Exactly solvable pieces for the SU(5) Heisenberg model on the body-centred cubic lattice

SU(5) spins, each with five colours, sit on the infinite body-centred cubic lattice. Its 3D cell has one site (A), and A(1,0,0) is A shifted by (1,0,0) cells. Each cell's four bonds are equivalent, with J = 1: A–A(1,0,0), A–A(0,1,0), A–A(0,0,1), A–A(1,1,1).
H = Σ J Pᵢⱼ counts each bond once, and Pᵢⱼ swaps two sites' colours. Bound the ground-state energy per site, e.

Decimal bounds are rounded outwards (lower ones down, upper ones up). Gaps and percentages come from the printed numbers.

Let p be the mean of ⟨P⟩ over the bonds. There are 4 bonds per site, so e = 4p. An operator inequality on a small piece, averaged over its symmetry copies, constrains p in any state. Minimizing e under such constraints gives a lower bound. A piece's sites are numbered as listed. The sum C of all swaps within a set equals Σ (column − row) over the boxes of its Young diagram, which has at most five rows, and subsets' diagrams combine by the Littlewood–Richardson rule. Diagrams are given by row lengths, in the order of the C terms.

Single bonds allow −1 ≤ p ≤ 1, so e ≥ −4, with the optimum p = −1.

Stars.
(a) On the eight-arm star {A, A(1,0,0), A(−1,0,0), A(0,1,0), A(0,−1,0), A(0,0,1), A(0,0,−1), A(1,1,1), A(−1,−1,−1)}, P₁₂+P₁₃+P₁₄+P₁₅+P₁₆+P₁₇+P₁₈+P₁₉ = C(1…9) − C(2…9) has minimum −4, at [2⁴,1] [2⁴] (C = −12, −8), [3,2,2,1,1] [3,2,2,1] (C = −8, −4), [3,3,1³] [3,3,1,1] (C = −6, −2) and others, and next −3. Its eight bonds give 8p ≥ −4, which the last optimum's −8 violates.
By (a), e = (1/2)(8p) ≥ −2, now at p = −1/2.

Complete multipartite pieces.
(b) On the complete bipartite graph of 2 + 4 sites {A, A(1,1,0), A(1,0,0), A(0,1,0), A(0,0,−1), A(1,1,1)}, P₁₃+P₁₄+P₁₅+P₁₆+P₂₃+P₂₄+P₂₅+P₂₆ = C(1…6) − C(3…6) − C(1,2) has minimum −6, at [2,1⁴] [2,1,1] [1,1] (C = −9, −2, −1), and next −4, for example at [2,2,1,1] [2,2] [1,1] (C = −5, 0, −1). Its eight bonds give 8p ≥ −6, which the last optimum's −4 satisfies.
They gain nothing, as p = −1/2 still satisfies the one inequality kept for these pieces.

Trial states give upper bounds.
A group of n sites, antisymmetrized in n colours, has P = −1 inside. Between groups of n and m sites with s colours in common, ⟨P⟩ = s/(nm).
Colour {A, A(0,0,1), A(1,0,1), A(1,1,1)} with 1,2,3,4, {A(0,0,2), A(0,1,2), A(1,1,2), A(1,1,3)} with 1,2,3,5 and {A(0,0,3), A(0,1,3), A(0,0,4), A(0,1,4)} with 1,2,4,5, and repeat by (2,2,0), (1,0,2) and (0,2,2). Then p = (12 × (−1) + 33 × 3/16 + 3 × 1/4)/48 = −27/256, so e ≤ −27/64 < −0.4218.
Colour {A, A(−1,0,0), A(0,0,1), A(−1,−1,0), A(−1,0,1)} with 1,2,3,4,5, and repeat by (1,2,1), (1,1,−1) and (1,−1,0). Then p = (6 × (−1) + 14 × 1/5)/20 = −4/25, so e ≤ −16/25 = −0.64.
Random colours have e = 4/5, and the second state gains 36/25 on that.

Each row keeps the pieces above it, except in the last column. Gaps run from the exact fractions above to the −16/25 of the second state, relative to that gain.
pieces added | inequalities kept for these pieces (the strongest for each left side) | e ≥ | gap | e ≥ from these and single bonds
single bonds | 2 | −4.0000 | 233% | −4.0000
stars | 1 | −2.0000 | 94% | −2.0000
complete multipartite pieces | 1 | −2.0000 | 94% | −3.0000
The last column also rests on:
  for complete multipartite pieces, e = (1/2)(8p) ≥ −3

So −2.0000 ≤ e ≤ −0.6400.

With unweighted pieces alone, the bound depends on the number of colours as follows:
colours | inequalities that decide | e ≥
2 | 8p ≥ −1 (eight-arm star) | −1/2
3 | 8p ≥ −2 (eight-arm star) | −1
4 | 8p ≥ −3 (eight-arm star) | −3/2
5 | 8p ≥ −4 (eight-arm star) | −2
6 | 8p ≥ −5 (eight-arm star) | −5/2
8 | 8p ≥ −7 (eight-arm star) | −7/2